Bounds on the magnetization curve of the spin-3/2 Heisenberg antiferromagnet on an eight-coordinated tetragonal net, J = (1, 2/3)

Spins 3/2 sit on an infinite eight-coordinated tetragonal net. Its 3D cell has four sites (A1 to A4), and A2(0,0,−2) is A2 shifted by (0,0,−2) cells. Each cell's 16 bonds form two symmetry classes:
class 1, J₁ = 1: A1–A2, A1–A2(0,0,−2), A1–A4(−1,0,1), A1–A4(−1,0,−1), A2–A3(−1,0,1), A2–A3(−1,0,−1), A3–A4, A3–A4(0,0,2) (making one-dimensional strands)
class 2, J₂ = 2/3: A1–A2(0,1,0), A1–A2(0,1,−1), A1–A4, A1–A4(0,0,−1), A2–A3, A2–A3(0,0,−1), A3–A4(0,−1,0), A3–A4(0,−1,1) (making one-dimensional strands)
H = Σ J Sᵢ·Sⱼ − h Σ Sᶻᵢ counts each bond once, with ħ = 1. Bound the ground-state energy per site e at every h ≥ 0, and the field h* at which all spins become polarized.

Decimal bounds and ranges are rounded outwards (lower ends down, upper ends up). Gaps come from the rounded bounds.

Let c₁, c₂ be the mean of ⟨S·S⟩ over each class, and m that of ⟨Sᶻ⟩. Then e = 2c₁ + (4/3)c₂ − hm. A piece with total spin T has Tᶻ ≤ T, so any rising line under its levels, plotted against T, is an operator inequality in Tᶻ. Averaged over the piece's symmetry copies, it holds for these means in any state. S₁, S₂, … are a piece's spins as listed, and a sum of spins shares its letter with its quantum number.

The bond A1–A2 has levels −15/4, −11/4, −3/4, 9/4 at T = 0, 1, 2, 3, so c₁ ≥ max[−15/4, 2m − 15/4, 4m − 19/4, 6m − 27/4].
The bond A1–A2(0,1,0) likewise gives c₂ ≥ max[−15/4, 2m − 15/4, 4m − 19/4, 6m − 27/4].
(a) On the square {A1, A3, A2, A4} (opposite corners first), K = S₁+S₂, L = S₃+S₄ and T = K+L give K·L = (1/2)T(T+1) − (1/2)L(L+1) − (1/2)K(K+1). Its lowest level for each T is −12, −11, −9, −6, −2, 3, 9 at T = 0, 1, 2, 3, 4, 5, 6, and Tᶻ averages to 4m. So
  2c₁ + 2c₂ ≥ max[−12, 4m − 12, 8m − 13, 12m − 15, 16m − 18, 20m − 22, 24m − 27].
(b) On the eight-arm star {A1, A2, A4, A2(0,1,0), A4(0,0,−1), A2(0,1,−1), A2(0,0,−2), A4(−1,0,1), A4(−1,0,−1)}, K = S₂+…+S₉ and T = S₁+K give S₁·K = (1/2)T(T+1) − (1/2)K(K+1) − 15/8. Its lowest level for each T is −9/2, −6, −15/2, −9, −21/2, −12, −27/2, −15, −33/2, −18, −39/2, −8, 9/2, 18 at T = 1/2, 3/2, 5/2, 7/2, 9/2, 11/2, 13/2, 15/2, 17/2, 19/2, 21/2, 23/2, 25/2, 27/2, and Tᶻ averages to 9m. So
  4c₁ + 4c₂ ≥ max[−39/2, (207/2)m − 561/4, (225/2)m − 607/4, (243/2)m − 657/4].
(c) On the complete bipartite graph of 2 + 4 sites {A1, A3(−1,0,−1), A2, A2(0,0,−2), A4(−1,0,1), A4(−1,0,−1)}, K = S₁+S₂, L = S₃+S₄+S₅+S₆ and T = K+L give K·L = (1/2)T(T+1) − (1/2)L(L+1) − (1/2)K(K+1). Its lowest level for each T is −12, −15, −18, −21, −17, −12, −6, 1, 9, 18 at T = 0, 1, 2, 3, 4, 5, 6, 7, 8, 9, and Tᶻ averages to 6m. So
  8c₁ ≥ max[−21, 24m − 33, 30m − 37, 36m − 42, 42m − 48, 48m − 55, 54m − 63].

Minimizing e under these, with c₁ ≤ 9/4, c₂ ≤ 9/4 and |m| ≤ 3/2, gives a broken line:
h | optimal c₁, c₂ | optimal m | e ≥
0 to 16/3 | −21/8, −9/4 | 13/32 | −33/4 − (13/32)h
16/3 to 10 | −21/8, −15/8 | 1/2 | −31/4 − (1/2)h
10 to 32/3 | −9/4, −3/2 | 5/8 | −13/2 − (5/8)h
32/3 to 40/3 | −7/4, −5/4 | 3/4 | −31/6 − (3/4)h
40/3 to 52/3 | −3/4, −1/4 | 1 | −11/6 − h
52/3 to 20 | 3/4, 3/4 | 5/4 | 5/2 − (5/4)h
above 20 | 9/4, 9/4 | 3/2 | 15/2 − (3/2)h
As e is concave in h, and its slope is at least −3/2, only the corners need proof, each by a positive combination of the inequalities. For example:
  h = 0: e = (4/3)(c₁ + c₂) + (2/3)c₁ ≥ −13/2 − 7/4 = −33/4
  h = 32/3: e = (2/3)(c₁ − 4m) + (4/3)(c₁ + c₂ − 6m) ≥ −19/6 − 10 = −79/6
  h = 20: e = 2(c₁ − 6m) + (4/3)(c₂ − 6m) ≥ −27/2 − 9 = −45/2

Trial states give upper bounds. In the cone state the spins have azimuth 0° at A1, 180° at A2, 0° at A3, 180° at A4 in every cell, and one polar angle θ. So e ≤ −(15/2) sin²θ + (15/2) cos²θ − (3/2)h cos θ, which is least at cos θ = (1/20)h, up to 1.
State 1 has A1 and A3 down and the rest up: c₁ = −9/4, c₂ = −9/4 and m = 0, so e ≤ −15/2.
State 2 has all spins up: c₁ = 9/4, c₂ = 9/4 and m = 3/2, so e ≤ 15/2 − (3/2)h.

The pieces are added one at a time below. Gaps are relative to 7.500, the size of the trial energy at h = 0. The last column is what the inequalities allow once e is at most the trial energy, before that is rounded.
h | e ≥ from bonds | with (a) | with (b) | with (c) | e ≤ | gap | m over its saturated value
0 | −12.500 | −10.500 | −9.000 | −8.250 | −7.500 (state 1) | 10% | ≤ 0.35
5 | −12.500 | −10.750 | −10.490 | −10.282 | −8.437 (cone) | 25% | 0.02 to 0.54
10 | −14.167 | −12.834 | −12.834 | −12.750 | −11.250 (cone) | 20% | 0.20 to 0.72
15 | −17.500 | −16.834 | −16.834 | −16.834 | −15.937 (cone) | 12% | 0.42 to 0.88

Above h = 20 the lower bound equals the polarized state's energy, so h* ≤ 20. The cone is lower than that state up to h = 20. So h* = 20 exactly.